A rank-one comparison for the transverse-field Ising model on a graph of six sites and six bonds

Each site has a spin ½ with Pauli matrices X, Y, Z, and a string is a product of these. Enclose the lowest eigenvalue E₀ of
  (a) H = −Z₁Z₂ − 2Z₂Z₃ − 2Z₃Z₄ − Z₃Z₅ − Z₄Z₅ − Z₅Z₆ − 3X₁ − 3X₂ − 2X₃ − 2X₄ − 2X₅ − 2X₆
  (b) H = Z₁Z₂ + 2Z₂Z₃ + Z₃Z₄ + Z₃Z₅ + Z₄Z₅ + Z₅Z₆ − 4X₁ − 4X₂ − 4X₃ − 4X₄ − 3X₅ − 4X₆
  (c) H = −Z₁Z₂ − 2Z₂Z₃ − 2Z₃Z₄ − 2Z₃Z₅ − 2Z₄Z₅ − Z₅Z₆ − 5X₁ − 5X₂ − 6X₃ − 5X₄ − 5X₅ − 6X₆

Bounds, including intermediate ones, are rounded outwards (lower ones down, upper ones up). Percentages come from the rounded numbers as printed.

(a) Write H = T + V, with T the field. Flipping all spins changes neither. In the Z basis and in binary order from all up, with the first spin kept up, V = −8, −6, −2, −4, −2, 0, 0, −2, 2, 4, 4, 2, 0, 2, −2, −4, −2, 0, 4, 2, 4, 6, 6, 4, 0, 2, 2, 0, −2, 0, −4, −6. Adding the two minima gives E₀ ≥ −14 − 8 = −22.

By Perron–Frobenius the ground state is even under that flip, and an even excitation of T's ground state φ reverses at least two X's. In the even sector, T's lowest level is −14 and its next is Δ = 2(2 + 2) = 8 higher, so there T ≥ −6 − 8|φ⟩⟨φ|. With D = V + 9.91, this gives H + 15.91 ≥ D − Δ|φ⟩⟨φ|. As D is positive, the right side is nonnegative just when ⟨φ|D⁻¹|φ⟩ ≤ 1/Δ, and φ weights all configurations equally. Counting equal values of V together, 32⟨φ|D⁻¹|φ⟩ is
  1/1.91 + 2/3.91 + 3/5.91 + 6/7.91 + 7/9.91 + 6/11.91 + 5/13.91 + 2/15.91 ≤ 3.9966 ≤ 32/8,
which proves E₀ ≥ −15.91.

For an upper bound, start from the state with X₁ = X₂ = X₃ = X₄ = X₅ = X₆ = 1. With c = cos θ and s = sin θ, U = exp(iθG/2) has U†PU = cP + i·sPG if P anticommutes with G. Apply U in turn for
  G = Z₃Y₄, c₁ = 15/17, s₁ = 8/17
  G = Y₂Z₃, c₂ = 12/13, s₂ = 5/13
  G = Z₃Y₅, c₃ = 12/13, s₃ = 5/13
  G = Y₄Z₅, c₄ = 24/25, s₄ = 7/25
Only products of the fixed strings have nonzero means in the starting state, so ⟨Z₁Z₂⟩ = ⟨Z₅Z₆⟩ = 0, ⟨Z₂Z₃⟩ = s₂ = 5/13, ⟨Z₃Z₄⟩ = s₁c₄ + c₁s₃s₄ = 3021/5525, ⟨Z₃Z₅⟩ = s₃ = 5/13, ⟨Z₄Z₅⟩ = s₁s₃c₄ + c₁s₄ = 93/221, ⟨X₁⟩ = ⟨X₆⟩ = 1, ⟨X₂⟩ = c₂ = 12/13, ⟨X₃⟩ = c₁c₂c₃ = 2160/2873, ⟨X₄⟩ = c₁c₄ − s₁s₃s₄ = 176/221, ⟨X₅⟩ = c₃c₄ = 288/325. This gives ⟨H⟩ = −2·(5/13) − 2·(3021/5525) − 5/13 − 93/221 − 3 − 3·(12/13) − 2·(2160/2873) − 2·(176/221) − 2·(288/325) − 2 ≤ −15.3061.

Hence −15.91 ≤ E₀ ≤ −15.3061, a gap of 46% of the trial energy's depth below the lowest level of the field alone (at −14). Numerically (uncertified) E₀ ≈ −15.5653, so the lower bound has 57% of the slack.

(b) Now V = 7, 5, 1, 3, 3, 1, 1, 3, −1, −3, −3, −1, −1, −3, 1, 3, 1, −1, −5, −3, −3, −5, −5, −3, 1, −1, −1, 1, 1, −1, 3, 5. Adding the two minima gives E₀ ≥ −23 − 5 = −28.

In the even sector, T's lowest level is −23 and its next is Δ = 2(3 + 4) = 14 higher, so there T ≥ −9 − 14|φ⟩⟨φ|. With D = V + 14.63, this gives H + 23.63 ≥ D − Δ|φ⟩⟨φ|. Then 32⟨φ|D⁻¹|φ⟩ is
  3/9.63 + 6/11.63 + 7/13.63 + 8/15.63 + 5/17.63 + 2/19.63 + 1/21.63 ≤ 2.2846 ≤ 32/14,
which proves E₀ ≥ −23.63.

For an upper bound, take these blocks side by side (unnormalized, with Z = 1 on ↑):
  5|↑↑↑⟩ + 6|↑↑↓⟩ + 7|↑↓↑⟩ + 5|↑↓↓⟩ + 5|↓↑↑⟩ + 7|↓↑↓⟩ + 6|↓↓↑⟩ + 5|↓↓↓⟩ on sites 1, 2 and 3, with ⟨X₁⟩ = 134/135, ⟨X₂⟩ = ⟨X₃⟩ = 26/27, ⟨Z₃⟩ = 0, ⟨Z₁Z₂⟩ = −13/135, ⟨Z₂Z₃⟩ = −7/27
  5|↑↑↑⟩ + 6|↑↑↓⟩ + 7|↑↓↑⟩ + 6|↑↓↓⟩ + 6|↓↑↑⟩ + 7|↓↑↓⟩ + 6|↓↓↑⟩ + 5|↓↓↓⟩ on sites 4, 5 and 6, with ⟨X₄⟩ = ⟨X₆⟩ = 72/73, ⟨Z₄⟩ = ⟨Z₅⟩ = 0, ⟨X₅⟩ = 71/73, ⟨Z₄Z₅⟩ = ⟨Z₅Z₆⟩ = −12/73
A term's mean is the product of its parts' means in the blocks. This gives ⟨H⟩ = −13/135 + 2·(−7/27) − 12/73 − 12/73 − 4·(134/135) − 4·(26/27) − 4·(26/27) − 4·(72/73) − 3·(71/73) − 4·(72/73) ≤ −23.4258.

Hence −23.63 ≤ E₀ ≤ −23.4258, a gap of 48% of the trial energy's depth below the lowest level of the field alone (at −23). Numerically E₀ ≈ −23.5643, so the upper bound has 68% of the slack.

(c) Now V = −10, −8, 0, −2, −2, 0, 0, −2, 2, 4, 4, 2, 2, 4, −4, −6, −4, −2, 6, 4, 4, 6, 6, 4, 0, 2, 2, 0, 0, 2, −6, −8. Adding the two minima gives E₀ ≥ −32 − 10 = −42.

In the even sector, T's lowest level is −32 and its next is Δ = 2(5 + 5) = 20 higher, so there T ≥ −12 − 20|φ⟩⟨φ|. With D = V + 21.05, this gives H + 33.05 ≥ D − Δ|φ⟩⟨φ|. Then 32⟨φ|D⁻¹|φ⟩ is
  1/11.05 + 2/13.05 + 2/15.05 + 2/17.05 + 4/19.05 + 6/21.05 + 6/23.05 + 6/25.05 + 3/27.05 ≤ 1.5997 ≤ 32/20,
which proves E₀ ≥ −33.05.

For an upper bound, take these blocks side by side:
  |↑↑⟩ + |↑↓⟩ + |↓↑⟩ + |↓↓⟩ on sites 1 and 2, with ⟨X₁⟩ = ⟨X₂⟩ = 1, ⟨Z₂⟩ = ⟨Z₁Z₂⟩ = 0
  3|↑↑↑⟩ + 2|↑↑↓⟩ + 2|↑↓↑⟩ + 2|↑↓↓⟩ + 2|↓↑↑⟩ + 2|↓↑↓⟩ + 2|↓↓↑⟩ + 3|↓↓↓⟩ on sites 3, 4 and 5, with ⟨X₃⟩ = ⟨X₄⟩ = ⟨X₅⟩ = 20/21, ⟨Z₃⟩ = ⟨Z₅⟩ = 0, ⟨Z₃Z₄⟩ = ⟨Z₃Z₅⟩ = ⟨Z₄Z₅⟩ = 5/21
  |↑⟩ + |↓⟩ on site 6, with ⟨X₆⟩ = 1, ⟨Z₆⟩ = 0
This gives ⟨H⟩ = −2·(5/21) − 2·(5/21) − 2·(5/21) − 5 − 5 − 6·(20/21) − 5·(20/21) − 5·(20/21) − 6 = −98/3 ≤ −32.6666.

Hence −33.05 ≤ E₀ ≤ −32.6666, a gap of 58% of the trial energy's depth below the lowest level of the field alone (at −32). Numerically E₀ ≈ −32.9567, so the upper bound has 76% of the slack.